²⁹Si in the p1/2–s1/2–d5/2 shell model with pairing and quadrupole forces, spin 5/2

²⁹Si is modelled as eight protons and nine neutrons outside an inert ¹²C core, in the finite basis of the orbits 0p1/2, 1s1/2 and 0d5/2 at ε = 0, 3.1 and 3.9 MeV. They interact only through isovector pairing of time-reversed states, with G = 0.6 MeV (so that a J = 0 pair in one orbit gains (j + ½)G), and the force −0.4 MeV·(r₁r₂/b²)² P₂(cos θ₁₂) between distinct nucleons, for oscillator orbitals of length b. Bound E, the lowest of the 21 levels with spin I = 5/2 and either parity.

Bounds are rounded outwards (lower ones down, upper ones up). Gaps come from the printed numbers, and each set of other percentages is rounded to sum to 100%, counting any unlisted rest.

Diagonal elements of the interaction V, in MeV:
p1/2–p1/2, J = 0, 1: −0.60, 0
p1/2–s1/2, J = 0, 1: 0, 0 (T = 0) and 0, 0 (T = 1)
p1/2–d5/2, J = 2, 3: 0, 0 (T = 0) and 0, 0 (T = 1)
s1/2–s1/2, J = 0, 1: −0.60, 0
s1/2–d5/2, J = 2, 3: 0.16, −0.80 (T = 0) and −0.16, 0.80 (T = 1)
d5/2–d5/2, J = 0…5: −2.92, −0.74, −0.11, 0.46, 0.56, −0.40
Between J = 0 pairs in p1/2, s1/2, d5/2, V ≈ [−0.60, −0.60, −1.04; −0.60, −0.60, −2.42; −1.04, −2.42, −2.92].

Average over all determinants of protons (p1/2)² (s1/2)² (d5/2)⁴, neutrons (p1/2)² (s1/2)² (d5/2)⁵. Pair counts times means of the unrounded V, isospin 0 then 1, are 3·0 + 3·(−0.600) for p1/2–p1/2, 3·0 + 3·(−0.600) for s1/2–s1/2, 9·(−0.400) + 27·0.400 for s1/2–d5/2 and (35/3)·(−0.160) + (73/3)·0.104 for d5/2–d5/2, with a mean of 0 for the other 52 pairs. With Σε = 47.5, this centroid, taken without regard to spin, is 51.76.

H is the sum over 136 pairs of V + (ε₁ + ε₂)/16, whose lowest eigenvalues, with their (J, T), are at least −4.371 (0⁺, 1), −1.053 (3⁺, 0), −0.930 (1⁺, 0) and −0.479 (2⁺, 1). So E ≥ 136·(−4.371) ≥ −594.46. By Sasaki's bound one pair state holds at most (17 − 1)/2 = 8 pairs, so filling the multiplets gives E ≥ 24·(−4.371) + 56·(−1.053) + 24·(−0.930) + 32·(−0.479) ≥ −201.52.

Minimizing ⟨H⟩ over two-body density matrices that obey necessary conditions gives a lower bound. Coupled to good angular momentum, the matrix has 30 entries, with ⟨I²⟩ = 35/4 (which fixes the spin only on average) and ⟨T²⟩ ≥ 3/4. D, Q and G require ⟨O†O⟩ ≥ 0 for O = aa, a†a† and a†a, and T1 and T2 require ⟨O†O + OO†⟩ ≥ 0 for a†a†a† and a†a†a, in blocks labelled by the rank, parity and isospin of O. Where a row's optimum clearly violates a block not yet imposed, one is named.
conditions | blocks, largest size | E ≥ | gap | violated eigenvalue | time
D | 16, 3 | −346.19 | 6785% | G(1⁺, 0): −21 | 10 ms
DQ | 32, 3 | 42.33 | 63% | G(1⁺, 0): −0.18 | 20 ms
DG | 36, 3 | 38.86 | 123% | Q(3⁺, 0): −0.20 | 20 ms
DQG | 52, 3 | 43.74 | 39% | T2(5/2⁺, 1/2): −0.056 | 40 ms
+T1 | 75, 8 | 43.74 | 39% | T2(5/2⁺, 1/2): −0.056 | 60 ms
+T2 | 102, 24 | 44.44 | 27% | – | 0.2 s
From above, diagonalization in the better parity sector (27 states, 30 ms) gives 45.98. So 44.44 ≤ E ≤ 45.98 MeV, with the lower bound from the +T2 row, whose own certificate isn't printed. Gaps to that upper bound are shares of 5.78 MeV, the trial state's gain below the centroid.

In the trial state, the DQG certificate's squares make up its gap of 2.24 MeV (G 63%, Q 37%). Of its 20 G blocks, these matter most. Listed, from unrounded values, are the lowest eigenvalue at the DQ optimum, the MeV lost if the block is dropped, its squares' value in the trial state, and the main transitions in its leading square.
block | eigenvalue | loss | value | transitions
(2⁺, 0) | −0.09 | 0.062 | 0.10 | 52% d5/2→s1/2, 48% s1/2→d5/2
(3⁺, 0) | −0.09 | 0.061 | 1.17 | 40% d5/2→d5/2, 31% d5/2→s1/2, 29% s1/2→d5/2
(1⁺, 0) | −0.18 | 0.017 | 0.09 | 66% p1/2→p1/2, 31% s1/2→s1/2
(3⁻, 0) | −0.01 | 0.0058 | 0.03 | 98% d5/2→p1/2

The orbits' occupations (uncertified), and the number of pairs in the fullest J = 0 isotriplet:
optimum | p1/2 | s1/2 | d5/2 | pairs
DQ | 3.96 | 3.29 | 9.74 | 3.96
DQG | 3.99 | 3.30 | 9.71 | 3.47
+T1 | 3.99 | 3.30 | 9.71 | 3.47
+T2 | 3.99 | 3.38 | 9.63 | 3.26
diagonalization | 3.99 | 3.42 | 9.59 | 3.02

With ⟨H⟩ ≤ 45.98 added, the last rung proves that the lowest state has, on average, 3.71 to 4.00 nucleons in p1/2, 2.31 to 3.97 in s1/2 and 9.03 to 10.70 in d5/2.